Proving the ground-state spin of a seven-site cluster with 10 bonds as a hopping varies

The seven sites have one orbital each, and the 10 bonds are 1–2–3–4–5–6, 1–4, 1–5, 2–6, 3–6 and 3–7. The Hamiltonian is H = −t Σ hᵢⱼ + U Σ nᵢ↑nᵢ↓, where hᵢⱼ = Σσ (c†ᵢσ cⱼσ + h.c.) hops along a bond. Here t = −1 and U = 12, so energies are in units of |t|.

Let H(λ) be this Hamiltonian with the hopping on 1–5 multiplied by λ. E(S) is the finite model's lowest energy with six electrons and total spin S. Which spin is lowest at each point of 0.8 ≤ λ ≤ 2.4?

Lower bounds are rounded down, intervals where the spin is proved are rounded inwards, and those that contain a crossing outwards. Percentages come from the printed intervals.

Values on a grid prove nothing in between, but each E is a minimum of functions linear in λ, and so is concave. It therefore lies above the chord through any two lower bounds, between their points, and below the straight line ⟨H(λ)⟩ of any one trial state, whose slope is that state's hopping energy on the scaled bonds per unit λ. The lower bounds below come from verified Cholesky factorizations (the numbers of multiplets are 490 for S = 0 and 588 for S = 1; 1.6 s in all), and the lines from the lowest state at each point, rounded upwards.

λ | E(0) ≥ | line above E(0) | E(1) ≥ | line above E(1) | other spins ≥
0.8 | −3.7893 | −3.7412 − 0.06λ | −3.6249 | −3.3943 − 0.288λ | −3.4037
1.15 | −3.8414 | −3.5535 − 0.2502λ | −3.8415 | −3.0399 − 0.6969λ | −3.5267
1.2 | −3.8547 | −3.5138 − 0.284λ | −3.8768 | −3.0175 − 0.716λ | −3.5471
1.5 | −4.0952 | −2.7876 − 0.8716λ | −4.1083 | −2.869 − 0.8261λ | −3.6909
1.7 | −4.2772 | −2.6659 − 0.9477λ | −4.2806 | −2.7573 − 0.8959λ | −3.8658
1.8 | −4.3738 | −2.603 − 0.9837λ | −4.3719 | −2.6978 − 0.9299λ | −3.9586
2 | −4.5775 | −2.4736 − 1.0518λ | −4.5645 | −2.5714 − 0.9964λ | −4.1544
2.4 | −5.0234 | −2.2031 − 1.175λ | −4.9888 | −2.292 − 1.1236λ | −4.5853

The lines above E(0) from λ = 2 and 2.4 meet at λ ≈ 2.1956, at a height of −4.7829. The nearest rival chord, under E(1), is at −4.7720 there and clears both ends too, so S = 0 on that whole interval. Between λ = 1.8 and 1.7, the chord under E(1) minus the line −2.603 − 0.9837λ above E(0) goes from 0.00176 to −0.00531, which gives S = 0 from 1.8 down to 1.776. Between λ = 1.7 and 1.8, the chord under E(0) minus the line −2.7573 − 0.8959λ above E(1) goes from 0.00313 to −0.00388, which gives S = 1 from 1.7 up to 1.744. The points were chosen one at a time, each near the middle of a stretch that was still open, skipping any where the two lowest E(S) nearly tie numerically at both ends. Using every interval's chords and the lines from its two ends, they decide this much:

point added | proved | share of the range left open
0.8 and 2.4 | S = 0 on (0.8, 1) and (2.3, 2.4) | 81%
1.5 | S = 0 on (0.8, 1.06) and (2.23, 2.4); S = 1 on (1.47, 1.56) | 68%
2 | S = 0 on (0.8, 1.06) and (1.91, 2.4); S = 1 on (1.47, 1.59) | 46%
1.2 | S = 0 on (0.8, 1.13) and (1.91, 2.4); S = 1 on (1.17, 1.59) | 23%
1.8 | S = 0 on (0.8, 1.13) and (1.79, 2.4); S = 1 on (1.17, 1.62) | 13%
1.7 | S = 0 on (0.8, 1.135) and (1.776, 2.4); S = 1 on (1.161, 1.744) | 3.6%
1.15 | S = 0 on (0.8, 1.149) and (1.776, 2.4); S = 1 on (1.151, 1.744) | 2.1%

The singlet and the triplet cross somewhere in 1.149 ≤ λ ≤ 1.151. At λ = 1.15 their lines' slopes are −0.2502 and −0.6969, so raising λ favours the triplet. The triplet and the singlet cross somewhere in 1.744 ≤ λ ≤ 1.776. At λ = 1.8 their lines' slopes are −0.9299 and −0.9837, so raising λ favours the singlet.